Borromean windows of AABC and its parts, in barrier-ringed wells

Particles move in the three-dimensional continuum at zero total momentum, with H = Σkᵢpᵢ² + gΣxᵢⱼ v(rᵢⱼ), p = −i∇ and v(r) = −exp(−r²) + 0.1 exp(−(r/2)²). Here k = ħ²/2m is 1/2 for A, 1/3 for B and 1 for C, and x is 0 for AA, 1 for AB, 1.5 for AC and 0.8 for BC. Like particles are bosons. For AAB, AAC, ABC and AABC, numbered as written, bound the critical g above which H has negative spectrum. Which can be bound while none of their parts is?

Bounds are rounded outwards (lower ones down, upper ones up), which can only narrow a proved window. The table's ratios come from the printed bounds, and are also rounded outwards.

Counting nodes at zero energy shows that p² + gv first binds at g₀ ∈ [3.879, 3.8791]. So a pair binds at g₀(kᵢ + kⱼ)/x, which is in [3.232, 3.233] for AB, [3.879, 3.880] for AC and [6.465, 6.466] for BC.
If the kinetic energy T is at least Σaᵢⱼpᵢⱼ², with each pᵢⱼ conjugate to rᵢⱼ, then H ≥ 0 for g ≤ g₀ min(a/x). The naive shares (kᵢ + kⱼ)/(number of bodies − 1) drop each pair's overall motion, and Hall and Post's (kᵢ + kⱼ)(mᵢ + mⱼ)/Σm do not. Better still, take a simplex with squared edges Dᵢⱼ, put (Dⱼₗ − Dᵢₗ)/2Dᵢⱼ of each spectator's pₗ into pᵢⱼ, match T whenever pᵢ = −pⱼ and the rest vanish, and tune D until a is nearly proportional to x. Shares and their equations are exact rationals, used unrounded, and decimals of a/x are rounded down. In the other direction, a trial state has negative energy above g = ⟨T⟩/⟨−Σxv⟩.

AAB. For AB, the naive a/x = 5/12 gives 1.616, and Hall and Post's 25/42 gives 2.308. Edges D₁₂ = 49 and D₁₃ = 31 give p₁₂ = (p₁ − p₂)/2 and p₁₃ = (p₁ − p₃)/2 − (9/31)p₂. Matching needs
a₁₂ + 1.2492 a₁₃ ≈ 1
(1/4) a₁₂ + 1.0440 a₁₃ ≈ 0.8333
so T ≈ 0.004030 p₁₂² + 0.7973 (p₁₃² + p₂₃²). Now a/x ≥ 0.7972, and nothing binds up to 3.092. A Gaussian with ⟨r²⟩ ≈ (3.15, 1.99) has ⟨T⟩ ≤ 1.806 and ⟨Σxv⟩ ≤ −0.4333, so its energy is negative from g = 4.169.

AAC. For AC, the naive a/x = 1/2 gives 1.939, and Hall and Post's 3/5 gives 2.327. Edges D₁₂ = 21 and D₁₃ = 17 give p₁₂ = (p₁ − p₂)/2 and p₁₃ = (p₁ − p₃)/2 − (2/17)p₂. Matching needs
a₁₂ + 0.7630 a₁₃ ≈ 1
(1/4) a₁₂ + 1.1462 a₁₃ ≈ 1.5
so T ≈ 0.001811 p₁₂² + 1.308 (p₁₃² + p₂₃²). Now a/x ≥ 0.8721, and nothing binds up to 3.382. A Gaussian with ⟨r²⟩ ≈ (2.46, 1.99) has ⟨T⟩ ≤ 2.960 and ⟨Σxv⟩ ≤ −0.6500, so its energy is negative from g = 4.554.

ABC. For AB, AC and BC, the naive a/x = (5/12, 1/2, 5/6) gives 1.616, and Hall and Post's (25/36, 1/2, 10/9) gives 1.939. Edges D₁₂ = 33, D₁₃ = 58 and D₂₃ = 60 give p₁₂ = (p₁ − p₂)/2 + (1/33)p₃, p₁₃ = (p₁ − p₃)/2 + (27/116)p₂ and p₂₃ = (p₂ − p₃)/2 + (5/24)p₁. Matching needs
a₁₂ + 0.0714 a₁₃ + 0.0851 a₂₃ ≈ 0.8333
0.2206 a₁₂ + a₁₃ + 0.5017 a₂₃ ≈ 1.5
0.2812 a₁₂ + 0.5369 a₁₃ + a₂₃ ≈ 1.333
so T ≈ 0.7096 p₁₂² + 1.060 p₁₃² + 0.5645 p₂₃². Now a/x ≥ (0.7095, 0.7068, 0.7056), and nothing binds up to 2.737. A Gaussian with ⟨r²⟩ ≈ (1.60, 2.22, 2.39) has ⟨T⟩ ≤ 2.616 and ⟨Σxv⟩ ≤ −0.7000, so its energy is negative from g = 3.738.

AABC. For AB, AC and BC, the naive a/x = (5/18, 1/3, 5/9) gives 1.077, and Hall and Post's (25/48, 3/8, 5/6) gives 1.454. Edges D₁₂ = 70, D₁₃ = 50, D₁₄ = 71 and D₃₄ = 65 give p₁₂ = (p₁ − p₂)/2, p₁₃ = (p₁ − p₃)/2 − (1/5)p₂ − (3/50)p₄, p₁₄ = (p₁ − p₄)/2 + (1/142)p₂ + (15/142)p₃ and p₃₄ = (p₃ − p₄)/2 + (21/130)(p₁ + p₂). Matching needs
a₁₂ + (49/50) a₁₃ + 0.4860 a₁₄ ≈ 1
(1/4) a₁₂ + 1.09 a₁₃ + 0.1652 a₁₄ + 0.1146 a₃₄ ≈ 0.8333
(1/4) a₁₂ + 0.3332 a₁₃ + 1.2571 a₁₄ + 0.4376 a₃₄ ≈ 1.5
0.3872 a₁₃ + 0.7336 a₁₄ + a₃₄ ≈ 1.333
so T ≈ 0.003845 p₁₂² + 0.5819 (p₁₃² + p₂₃²) + 0.8763 (p₁₄² + p₂₄²) + 0.4652 p₃₄². Now a/x ≥ (0.5819, 0.5841, 0.5814), and nothing binds up to 2.255. A Gaussian with ⟨r²⟩ ≈ (2.33, 1.71, 2.24, 2.08) has ⟨T⟩ ≤ 3.802 and ⟨Σxv⟩ ≤ −1.242, so its energy is negative from g = 3.062.

Sums of correlated Gaussians (their number and time in brackets) give upper bounds. The last column is the critical g relative to the g at which one of the cluster's pairs first binds, so it is at most 1.
cluster | critical g ≥ | ≤, small basis | ≤, large basis | ratio
AAB | 3.092 | 3.250 (8, 0.1 s) | 3.224 (32, 1 s) | [0.956, 0.998]
AAC | 3.382 | 3.738 (8, 0.09 s) | 3.724 (32, 1 s) | [0.871, 0.961]
ABC | 2.737 | 3.185 (8, 0.1 s) | 3.159 (32, 0.6 s) | [0.846, 0.978]
AABC | 2.255 | 2.722 (10, 0.2 s) | 2.715 (48, 4.6 s) | [0.697, 0.841]
AAB is bound with no bound part for 3.224 < g ≤ 3.232. AAC is bound with no bound part for 3.724 < g ≤ 3.879. ABC is bound with no bound part for 3.159 < g ≤ 3.232. AABC is bound with no bound part for 2.715 < g ≤ 2.737.